Casimir bounds for Cr₁₀ as a 10-site fragment of the triangular lattice

All 10 sites are Cr³⁺ (s = 3/2). H = Σ J Sᵢ·Sⱼ over 13 bonds (model values, cm⁻¹):
J = 8 on 1–2, 1–3, 2–3, 2–4, 2–5, 3–5, 3–6, 4–5, 4–7, 5–6, 6–8, 7–9, 8–10
Bound E₀, the lowest of its 1,048,576 energies, by splitting H into solvable pieces.

Bounds are rounded outwards (lower ones down, upper ones up). Gaps, the slack and its shares come from the printed numbers.

If H is a sum of pieces, E₀ is at least the sum of their lowest eigenvalues. S(A) sums the spins on the sites A, so S(A)² = Σ s(s+1) + 2Σ Sᵢ·Sⱼ. Two such spins of sizes a and b, coupled to c (written a ⊗ b → c), have S(A)·S(B) = [c(c+1) − a(a+1) − b(b+1)]/2. Images are under (2 3)(4 6)(7 8)(9 10).

Minimizing each bond, E₀ ≥ −13×8×(3/2)×(3/2 + 1) = −390. That would need S₂·S(1,3,4,5) = −4×3.75 = −15, below its minimum −10.5.

A star is a site with some of its neighbours. A linear program shares the couplings among stars:
  4 S₂·S(1,3,4) ≥ −4×(3/2)×(9/2 + 1) = −33; likewise S₃·S(1,2,6)
  4 S₂·S(1,4,5) ≥ −4×(3/2)×(9/2 + 1) = −33; likewise S₃·S(1,5,6)
  4 S₅·S(2,4,6) ≥ −4×(3/2)×(9/2 + 1) = −33; likewise S₅·S(3,4,6)
  8 S₇·S(4,9) ≥ −8×(3/2)×(3 + 1) = −48; likewise S₈·S(6,10)
Pairs in several pieces get their full J: 2×4 = 8 on 1–2, 2–3, 2–4, 2–5, 4–5 (and pairs equivalent by symmetry). So E₀ ≥ −2×33 − 2×33 − 2×33 − 2×48 = −294. No weights do better: ⟨Sᵢ·Sⱼ⟩ = −3 on 1–2, 1–3, 2–4, 3–6, 4–5, 5–6; −2.25 on 2–3, 2–5, 3–5, 4–7, 6–8; −3.75 on 7–9, 8–10 obeys all such inequalities at this energy. But it makes S(1,2,3)² = 11.25 + 2×(−2×3 − 2.25) = −5.25, below its minimum 0.75.

Adding triangles:
  4 S(1,2,3)² ≥ 4×(1/2)×(3/2) = 3
  4 S(2,4,5)² ≥ 4×(1/2)×(3/2) = 3; likewise S(3,5,6)²
  8 S₇·S(4,9) ≥ −8×(3/2)×(3 + 1) = −48; likewise S₈·S(6,10)
Subtract the squares' s(s+1) terms, 36×3.75 = 135. So E₀ ≥ 3 + 2×3 − 2×48 − 135 = −222. Bicliques such as S(1,5)·S(2,3) gain nothing.

S(A)², S(B)² and S(A)·S(B) commute, so mixed pieces are solvable too, bonded or not:
  3.8 S₂·S(1,3,4,5) + 0.95 S(1,3,4,5)² is least at 3/2 ⊗ 3 → 3/2: 3.8×(−6) + 0.95×12 = −11.4 [2 images]
  3.9 S₅·S(2,3,4,6) + S(2,3,4,6)² is least at 3/2 ⊗ 2 → 1/2: 3.9×(−4.5) + 6 = −11.55
  −0.6 S₁·S(4,5,6) + 0.5 S(4,5,6)² is least at 3/2 ⊗ 1/2 → 2: −0.6×0.75 + 0.5×0.75 = −0.075
  −1.6 S(1,2)·S(5,6) + 0.65 S(1,2)² + 0.6 S(5,6)² is least at 0 ⊗ 0 → 0: −1.6×0 + 0.65×0 + 0.6×0 = 0 [2 images]
  −1.6 S(2,4)·S(3,6) + 0.6 S(2,4)² + 0.6 S(3,6)² is least at 3 ⊗ 3 → 6: −1.6×9 + 0.6×12 + 0.6×12 = 0
  −0.7 S₄·S(1,3,6) + 0.5 S(1,3,6)² is least at 3/2 ⊗ 1/2 → 2: −0.7×0.75 + 0.5×0.75 = −0.15 [2 images]
  8 S₇·S(4,9) ≥ −8×(3/2)×(3 + 1) = −48; likewise S₈·S(6,10)
Pairs in several pieces get their full J: 3.8 + 1.9 + 1.3 + 1 = 8 on 1–2; 1.9 + 1 − 0.6 − 0.7 − 1.6 = 0 on 1–4; 2×1.9 − 0.6 − 2×1.6 = 0 on 1–5; 2×3.8 + 2 − 1.6 = 8 on 2–3; 3.8 + 2 + 1.2 + 1 = 8 on 2–4; 3.9 + 3.8 + 1.9 − 1.6 = 8 on 2–5; 2 + 1.9 − 0.7 − 2×1.6 = 0 on 2–6; 3.9 + 1.9 + 1.2 + 1 = 8 on 4–5; 2 + 1 − 2×0.7 − 1.6 = 0 on 4–6 (and pairs equivalent by symmetry). Subtract the squares' s(s+1) terms, 23.5×3.75 = 88.125. So E₀ ≥ −2×11.4 − 11.55 − 0.075 − 2×0.15 − 2×48 − 88.125 = −218.85.

Any state's mean energy bounds E₀ from above. A collinear state with 2, 3, 7, 8 down frustrates 2–3, 4–5, 5–6 and gives −10×18 + 3×18 = −126. In a coupled state Sᵢ acts as gᵢS(A) (projection theorem), with g = 1 at first. Joining A to B adds the energy K times the product S(A)·S(B), where K = Σ J gᵢgⱼ over the bonds between them:
  Align S(1,5) to 3: g = 1/2.
  Align S(4,9) to 3: g = 1/2.
  Align S(6,10) to 3: g = 1/2.
  S(6,10) with S₈, 3 ⊗ 3/2 → 3/2: product (3.75 − 12 − 3.75)/2 = −6, K = 2×8×(1/2) = 8, energy −48; g scales by (12 − 6)/3.75 = 8/5 and −3/5.
  S₂ with S(6,8,10), 3/2 ⊗ 3/2 → 3: product (12 − 3.75 − 3.75)/2 = 2.25, K = 0, energy 0; g scales by 1/2 and 1/2.
  S(1,5) with S(2,6,8,10), 3 ⊗ 3 → 3: product (12 − 12 − 12)/2 = −6, K = 2×8×(1/2)×(1/2) + 8×(2/5)×(1/2) = 5.6, energy −33.6; g scales by 1/2 and 1/2.
  S(1,2,5,6,8,10) with S₃, 3 ⊗ 3/2 → 3/2: product (3.75 − 12 − 3.75)/2 = −6, K = 3×8×(1/4) + 8×(1/5) = 7.6, energy −45.6; g scales by (12 − 6)/3.75 = 8/5 and −3/5.
  S(1,2,3,5,6,8,10) with S₇, 3/2 ⊗ 3/2 → 3: product (12 − 3.75 − 3.75)/2 = 2.25, K = 0, energy 0; g scales by 1/2 and 1/2.
  S(1,2,3,5,6,7,8,10) with S(4,9), 3 ⊗ 3 → 0: product (0 − 12 − 12)/2 = −12, K = 2×8×(1/5)×(1/2) + 2×8×(1/2)×(1/2) = 5.6, energy −67.2.
So E₀ ≤ −48 − 33.6 − 45.6 − 67.2 = −194.4, with S = 0.

method | certified E₀ | relative gap to −200.47
13 bonds | ≥ −390.00 | 95%
+ 44 stars | ≥ −294.00 | 47%
+ 4 triangles | ≥ −222.00 | 11%
+ 3 bicliques | ≥ −222.00 | 11%
11 pieces as above | ≥ −218.85 | 9.2%
best mixed pieces found (0.9 s) | ≥ −217.33 | 8.4%
SDP, ⟨O†O⟩ ≥ 0 for O linear in the spins (25 moments, <0.1 s) | ≥ −255.01 | 27%
SDP, O quadratic (560 moments, 0.3 s) | ≥ −205.29 | 2.4%
collinear | ≤ −126.00 | 37%
coupled | ≤ −194.40 | 3.0%
matrix-product state (80 multiplets kept, S = 0, 0.5 s) | ≤ −200.47 | 0

Uncertified ⟨Sᵢ·Sⱼ⟩, averaged over images, in the matrix-product state (coupled state in brackets): −1.85 (−1.50) on 1–2, −0.93 (−1.50) on 2–3, −1.49 (−1.20) on 2–4, −1.37 (−1.50) on 2–5, −1.49 (−1.20) on 4–5, −2.69 (−3.00) on 4–7, −3.18 (−3.00) on 7–9. The last split's slack, −200.47 + 218.85 = 18.38, divides among its pieces by how far their means in that state (from unrounded correlations) exceed their minima:
piece | mean | minimum | share with images
−1.6 S(1,2)·S(5,6) + 0.65 S(1,2)² + 0.6 S(5,6)² | 2.66 | 0 | 29%
−0.7 S₄·S(1,3,6) + 0.5 S(1,3,6)² | 1.4 | −0.15 | 17%
−1.6 S(2,4)·S(3,6) + 0.6 S(2,4)² + 0.6 S(3,6)² | 2.65 | 0 | 14%
8 S₇·S(4,9) | −46.93 | −48 | 12%
3.9 S₅·S(2,3,4,6) + S(2,3,4,6)² | −9.75 | −11.55 | 10%
3.8 S₂·S(1,3,4,5) + 0.95 S(1,3,4,5)² | −10.55 | −11.4 | 9%
−0.6 S₁·S(4,5,6) + 0.5 S(4,5,6)² | 1.6 | −0.075 | 9%